Freezing one spin at a time: a lower bound for a C₁₄H₁₄ dianion with one hexagon in the Hubbard model

The neutral parent is C₁₄H₁₄, with the SMILES [CH2]C(=C)C=CC1=CC(=C)C([CH2])=CC1=C. Its 14 carbons, numbered in that order, have one π orbital each, and the 14 bonds are 1–2–3, 4–5–6–7–8–9, 10–11, 12–13–14, 2–4, 6–13, 8–10 and 10–12. The Hamiltonian is H = −t Σ hᵢⱼ + U Σ nᵢ↑nᵢ↓, where hᵢⱼ = Σσ (c†ᵢσ cⱼσ + h.c.) hops along a bond. Here t = 1 and U = 2, so energies are in units of t.

We bound E₀, the lowest energy of this finite lattice model with 16 π electrons, from below using only 14×14 matrices.

Bounds are rounded outwards (lower ones down, upper ones up), unless marked “about”. Gaps and percentages come from the printed numbers.

The Hückel levels are ±2.329, ±1.894, ±1.586, ±1.312, ±0.800, ±0.333 and 0 (twice), so 16 free electrons close a shell below a gap of 0.333. Minimizing the one-body part and the interaction separately gives about −12.51. From above, the best determinant found, with Sᶻ = 1, gives −7.450 and a matrix-product state of bond dimension 200 gives E₀ ≤ −8.190, a correlation energy of 0.740.

Every multiplet has a state with eight electrons of each spin. Write H = H↑ + H↓, where H↑ has the up spins' one-body terms and half of the interaction. The down electrons don't move in H↑ (a Falicov–Kimball model), so its minimum is found by freezing them on eight atoms, raising those by 1, and filling the lowest eight levels. H↓ has the same minimum. There are 3,003 patterns, in 2,211 symmetry classes, and all were bounded in interval arithmetic in 0.2 s. These are the lowest eight and the highest two. A bond is cut if just one of its ends holds a frozen electron.

frozen on | equivalent patterns | bonds cut | moving electrons there | energy ≥
{2, 5, 6, 7, 8, 9, 10, 13} | 1 | 8 | 3.11 | −4.7450
{2, 4, 5, 7, 8, 9, 10, 13} | 1 | 9 | 3.17 | −4.7077
{2, 4, 5, 6, 7, 9, 10, 13} | 1 | 9 | 3.19 | −4.6898
{2, 5, 7, 8, 9, 10, 12, 13} | 1 | 9 | 3.15 | −4.6694
{2, 5, 6, 7, 9, 10, 12, 13} | 1 | 9 | 3.17 | −4.6479
{2, 4, 6, 7, 8, 9, 10, 13} | 1 | 8 | 3.26 | −4.6435
{2, 4, 5, 6, 8, 9, 10, 13} | 1 | 8 | 3.27 | −4.6371
{2, 5, 7, 8, 9, 10, 11, 13} | 1 | 10 | 3.22 | −4.6317
{1, 3, 7, 8, 9, 11, 12, 14} | 1 | 8 | not unique | −3.6346
{1, 3, 4, 5, 9, 11, 12, 14} | 1 | 9 | not unique | −3.6326

With {2, 5, 6, 7, 8, 9, 10, 13} frozen, the filled levels are −1.617, −1.420, −0.888, −0.665, −0.351, 0 (twice) and 0.196, and the next is 1.126. Before rounding, the filled levels add up to the table's first energy, so E₀ ≥ 2×(−4.7450) = −9.4900. That closes 70% of the distance from −12.51 to the upper bound and leaves 176% of the correlation energy.

Nothing yet makes the frozen and the moving electrons share one density, as the two spins do at Sᶻ = 0 in any multiplet. Adding Σ wᵢ(nᵢ↑ − nᵢ↓) to H↑ and subtracting it from H↓ leaves H unchanged, and keeps the halves mirror images. A moving electron now pays wᵢ and a frozen one −wᵢ. The table gives mean densities per spin and atom for the pattern above, each rounded on its own, and tuned values of w, with w₁ = 0.

equivalent atoms | frozen | moving | trial state | w
1, 3 | 0 | 0.86 | 0.52 | 0
2 | 1 | 0.35 | 0.52 | −0.17
4 | 0 | 0.74 | 0.57 | −0.12
5 | 1 | 0.32 | 0.56 | −0.13
6 | 1 | 0.53 | 0.56 | −0.14
7 | 1 | 0.36 | 0.58 | −0.1
8 | 1 | 0.51 | 0.54 | −0.16
9 | 1 | 0.30 | 0.59 | −0.05
10 | 1 | 0.36 | 0.55 | −0.18
11 | 0 | 0.83 | 0.64 | −0.02
12 | 0 | 0.77 | 0.65 | −0.07
13 | 1 | 0.36 | 0.55 | −0.17
14 | 0 | 0.83 | 0.64 | −0.02

lowest patterns now | bonds cut | filled levels' sum ≥ | Σw over the pattern | energy ≥
{1, 2, 5, 7, 8, 9, 11, 13} | 10 | −5.1105 | −0.8 | −4.3105
{1, 2, 3, 5, 8, 10, 11, 13} | 9 | −5.1401 | −0.83 | −4.3101
{1, 2, 3, 5, 8, 11, 12, 13} | 10 | −5.0276 | −0.72 | −4.3076
{1, 2, 5, 7, 9, 10, 11, 13} | 12 | −5.1266 | −0.82 | −4.3066
{2, 5, 6, 7, 8, 9, 11, 13} | 8 | −5.2466 | −0.94 | −4.3066
{2, 5, 7, 8, 9, 11, 12, 13} | 11 | −5.1751 | −0.87 | −4.3051

So E₀ ≥ 2×(−4.3105) = −8.6210, and the gap shrinks by 67%, to 58% of the correlation energy. For other U and electron numbers N the same steps give:

U | N | a lowest pattern at w = 0 | bonds cut | E₀ ≥ | with tuned w | E₀ ≤ (determinant)
−4 | 16 | {1, 3, 4, 6, 8, 11, 12, 14} | 14 | −41.073 | −40.617 | −38.437
0.5 | 16 | {2, 5, 6, 7, 8, 9, 10, 13} | 8 | −14.579 | −14.266 | −14.161
4 | 16 | {2, 5, 6, 7, 8, 9, 10, 13} | 8 | −3.752 | −2.577 | −0.054
8 | 16 | {2, 5, 6, 7, 8, 9, 10, 13} | 8 | 6.068 | 7.304 | 10.508
16 | 16 | {2, 5, 6, 7, 8, 9, 10, 13} | 8 | 23.459 | 24.313 | 27.506
2 | 14 | {1, 3, 5, 7, 9, 10, 13} | 13 | −11.775 | −11.775 | −10.342
2 | 18 | {2, 4, 5, 6, 7, 8, 10, 12, 13} | 5 | −6.224 | −4.974 | −4.051